Beyond T2 with three-electron density matrices: methyl nitrite (CH₃ONO) with N–O2 at 1.7 Å, (8e, 7o)

The model geometry is Cs, with these bond lengths in Å: C–O1 1.42; N–O1 1.33; N–O2 1.20; C–H1 1.09; C–H2, C–H3 1.09. Angles: N–O1–C 119°, O2–N–O1 117°, H1–C–O1 106°, H2–C–O1 110°. Dihedrals: H2–C–O1–N −60°, O2–N–O1–C 0°, N–O1–C–H1 180°. From there N–O2 is set to 1.7 Å, the pieces moving rigidly. H is the Coulomb Hamiltonian of 8 electrons in the 7 natural orbitals of a ¹A′ CASSCF/def2-SVP solution, with 12 inner orbitals (11 a′, 1 a″) kept full. This finite model is defined by its integrals in double precision, and its lower bounds say nothing about the continuum.

Orbitals (Cs labels; main atomic weights):
1 (a″): π(N–O1); O1 2p 86%, N 2p 12%
2 (a′): σ(C–O1); O1 2p 60%, C 2p 27%
3 (a′): σ(N–O2); O2 2p 53%, N 2p 45%
4 (a″): π(N–O2); O2 2p 61%, N 2p 35%
5 (a″): π*(N–O); N 2p 52%, O2 2p 38%
6 (a′): σ*(N–O2); N 2p 45%, O2 2p 44%
7 (a′): σ*(C–O1); C 2p 45%, O1 2p 22%

The determinant Φ with occupations |2222000⟩ lies at −243.2404 hartree. E is H's lowest singlet eigenvalue, in millihartree (mEh) from there, and −E will be called the correlation energy. How much of the gap that the two-electron conditions leave do the four three-electron conditions close, and which of them matter?

Energy bounds are rounded outwards (lower ones down, upper ones up). The gaps and percentages that follow come from the printed numbers, except the last sentence's shares, which are rounded to add up to 100%.

⟨H⟩ is linear in the one- and two-electron density matrices (the moments), so its minimum under conditions that every state obeys is a lower bound, here certified in interval arithmetic. The minimizing moments are called the optimum. With annihilators a, occupations n = a†a and their total N, ⟨B†B⟩ ≥ 0 for any linear combination B of monomials aa (D), a†a† (Q) or a†a (G). For aaa (T1) or a†aa (T2), the three-electron terms cancel in ⟨B†B + BB†⟩ ≥ 0. The moments are spin-invariant, and obey the sum rules ⟨X(N − 8)⟩ = ⟨XS_z⟩ = 0 for X = 1 or a†a.

Full CI (254 ¹A′ functions) gives a state Ψ with the leading weights |2222000⟩ 0.774, |2220200⟩ 0.112, |2211110⟩ 0.044, |2202020⟩ 0.034, |2200220⟩ 0.017, |2022002⟩ 0.0069. Ψ proves E ≤ −229.2739 and is numerically exact, so a lower bound's gap to that is its own slack. With two-electron moments alone:
conditions | E ≥ | gap | gap over −E | seconds
DQG | −245.96 | 16.6861 | 7.3% | 0.3
DQG+T1 | −236.97 | 7.6961 | 3.4% | 0.6
DQG+T1+T2 | −232.12 | 2.8461 | 1.2% | 3.4

T1 and T2 each ask only that a sum of two squares be positive. With three-electron moments as further unknowns, each square can be held positive alone: ⟨B†B⟩ ≥ 0 for B of type aaa (D3) and a†a†a† (Q3), which add up to T1, and a†aa (E3) and a†a†a (F3), which add up to T2. The sum rules, now also with X = a†a†aa, tie the 56 electron triples to the 28 pairs. The unknowns grow from 353 to 3,871, and the new conditions are matrices of these sizes, by spatial symmetry.
operators | a′ | a″
D3, Q3, spin 1/2 | 56 | 56
D3, Q3, spin 3/2 | 16 | 19
E3, F3, spin 1/2 | 172 | 171
E3, F3, spin 3/2 | 72 | 75

Each line below adds some of them to DQG+T1+T2. An eigenvalue is the least value of a condition's mean square over B with coefficients of norm 1, and the last column has those below −10⁻⁵ of the conditions left out, at the optimum found. That optimum is uncertified. Its three-electron moments do not enter ⟨H⟩ and need not be unique, so one violated inequality can sometimes be mended at no cost, even where the whole condition cannot.
added | E ≥ | gap over −E | share of the DQG+T1+T2 gap closed | seconds | eigenvalues
D3 and Q3 | −232.12 | 1.2% | 0% | 60 | E3 −0.017, F3 −0.018
E3 | −229.638 | 0.16% | 87% | 66 | Q3 −0.0015, F3 −0.0017
F3 | −229.3295 | 0.024% | 98% | 67 | D3 −0.00040, Q3 −0.00004, E3 −0.00052
E3 and F3 | −229.3051 | 0.014% | 99% | 74 | Q3 −0.00003
all four | −229.2993 | 0.011% | 99.1% | 85 | –

With D3 and Q3, the optimum violates F3, for example on orbitals 3 [σ(N–O2)], 4 [π(N–O2)], 5 [π*(N–O)] and 6 [σ*(N–O2)]. Take B₁ = a†₅↑a†₆↑a₃↑, B₂ = a†₃↓a†₅↑a₆↓ and B₃ = a†₄↓a†₅↑a₅↓.
rounded mean of | Ψ | optimum
B₁†B₁ = n₃↑(1−n₅↑)(1−n₆↑) = n₃↑ − n₃↑n₅↑ − n₃↑n₆↑ + n₃↑n₅↑n₆↑ | 0.7847 | 0.7808
B₂†B₂ = (1−n₃↓)(1−n₅↑)n₆↓ | 0.0362 | 0.0431
B₃†B₃ = (1−n₄↓)(1−n₅↑)n₅↓ | 0.0164 | 0.0179
B₁†B₂ = −(1−n₅↑)a†₃↑a†₃↓a₆↓a₆↑ | 0.1635 | 0.1768
B₁†B₃ = (1−n₅↑)a†₃↑a†₄↓a₆↑a₅↓ | −0.1056 | −0.1136
B₂†B₃ = −(1−n₅↑)a†₄↓a†₆↓a₅↓a₃↓ | −0.0222 | −0.0220
For B = 2B₁ − 5B₂ + 6B₃, the last column gives ⟨B†B⟩ = 4×0.7808 + 25×0.0431 + 36×0.0179 − 20×0.1768 − 24×0.1136 + 60×0.0220 = −0.0973, against 0.1618 in Ψ. T2 lets this pass, because the optimum's ⟨BB†⟩ is about 5.3, which makes up for it. Imposing this 3×3 block alone gains next to nothing.

With E3, the optimum violates F3, for example on orbitals 1 [π(N–O1)] and 4 [π(N–O2)]. For B = a†₁↑a†₄↑a₄↓, B†B = (1−n₁↑)(1−n₄↑)n₄↓ = n₄↓ − n₁↑n₄↓ − n₄↑n₄↓ + n₁↑n₄↑n₄↓ has the mean 0.00003 in Ψ, but −0.00005 in that optimum. T2 lets this pass, because the optimum's ⟨BB†⟩ is about 0.023, which makes up for it. Imposing this inequality alone gains next to nothing.

The optima can be compared with Ψ. In this selection, n with no arrow counts both spins, and S is an orbital's spin.
rounded mean of | Ψ | all four | DQG+T1+T2 | DQG
n₁ | 1.994 | 1.994 | 1.993 | 1.985
n₂ | 1.979 | 1.979 | 1.978 | 1.976
n₃ | 1.847 | 1.847 | 1.837 | 1.831
n₄ | 1.687 | 1.687 | 1.695 | 1.694
n₅ | 0.319 | 0.319 | 0.311 | 0.316
n₆ | 0.154 | 0.154 | 0.164 | 0.172
n₇ | 0.022 | 0.022 | 0.022 | 0.026
a†₅↑a†₅↓a₄↓a₄↑ | −0.321 | −0.321 | −0.314 | −0.323
a†₆↑a†₆↓a₃↓a₃↑ | −0.209 | −0.209 | −0.214 | −0.226
a†₇↑a†₇↓a₂↓a₂↑ | −0.094 | −0.094 | −0.094 | −0.098
S₅·S₆ | −0.028 | −0.028 | −0.029 | −0.031
S₃·S₄ | −0.028 | −0.028 | −0.029 | −0.030

So −229.2993 ≤ E ≤ −229.2739. The three-electron conditions divide the gap by about 2.8461/0.0254 = 112, for 25 times the run time. What is left is the sum of the certificate's squares in Ψ. In the one found, before rounding, F3 holds 64%, E3 holds 26% and Q3 holds 10%.